Is there a gap in a chain that penalizes one entangled pair state?

Each site of an infinite chain has the states |0⟩, |1⟩, |2⟩, and H = Σhᵢ, where hᵢ acts on 2 consecutive sites as P₁ + P₂, with orthogonal projectors on
P₁: 3|00⟩ + 3|11⟩ + |22⟩
P₂: the span of |10⟩, |12⟩
Bound Δ, the infimum of the positive spectrum over all finite defects and domain walls between zero-energy states.

Lower bounds on the levels εₘ are rounded down.

Up to period 3, the repeating pattern on which no term acts is 02.

On 3 sites, h₁+h₂ splits the strings on which it acts into connected classes:
000 011 022 110 220: [[18,9,3,9,3], [9,9,3,0,0], [3,3,1,0,0], [9,0,0,28,3], [3,0,0,3,1]]/19, characteristic polynomial x²(x − 1)(361x² − 722x + 109), eigenvalues 0 (×2), (19 − 6√7)/19, 1, (19 + 6√7)/19
001 100 111 122 221: [[9,0,9,0,3], [0,28,9,3,0], [9,9,18,3,3], [0,3,3,20,0], [3,0,3,0,1]]/19, characteristic polynomial x(x − 1)²(361x² − 722x + 90), eigenvalues 0, (19 − √271)/19, 1 (×2), (19 + √271)/19
002 112 200 211 222: [[9,9,0,0,3], [9,28,0,0,3], [0,0,9,9,3], [0,0,9,9,3], [3,3,3,3,2]]/19, characteristic polynomial x²(x − 1)(361x² − 722x + 189), eigenvalues 0 (×2), (19 − 2√43)/19, 1, (19 + 2√43)/19
010 (and 7 more with this spectrum): 1

Lower bounds. Let εₘ be the least nonzero level of m consecutive terms with open ends. Terms more than 1 apart commute, so their products are ≥ 0, and ‖h‖ ≤ 1. Squaring the block and adding its translates, as Knabe did, then gives Δ ≥ (mεₘ − 1)/(m − 1), which no length below makes positive. A semidefinite program also looks for a γ for which H² − γH splits into positive m-term pieces and positive distant products, so Δ ≥ γ.
m | largest matrix | εₘ ≥ | in the class of | unknowns in the program | γ | seconds
2 | 5 | 0.1335 | 001 | 3 | fails (≈ −0.69) | 0.02
3 | 15 | 0.0251 | 0001 | 30 | fails (≈ −0.054) | 0.06
4 | 29 | 0.0208 | 00000 | 239 | none | 0.2
5 | 87 | 0.0144 | 000201 | – | not run | 0.08
6 | 181 | 0.0123 | 0000000 | – | not run | 0.3

Upper bounds. H maps a finite defect in such patterns only to other shapes and positions of it, and any positive level among these is at least Δ (z is the Bloch phase per step, tried at ±1). A search of hundreds of defects for low levels gave these examples:
- …0202 1 0202… cannot move. On it H = 1.
- …0202 2 2020…, …2020 0 0202…, …2020 11 2020… and …0202 11 0202… form a closed class, which travels in steps of 2. On it 19H = [[2,3+3z⁻¹,3,3], [3+3z,18,9,9z], [3,9,28,0], [3,9z⁻¹,0,28]]. Its rank is 3 at z = 1, with null vector (3, −1, 0, 0), but 4 at z = −1. So a band rises continuously from zero, as about 0.064 times the squared change in wave number.

Hence Δ = 0, and no block of any length could give a positive bound.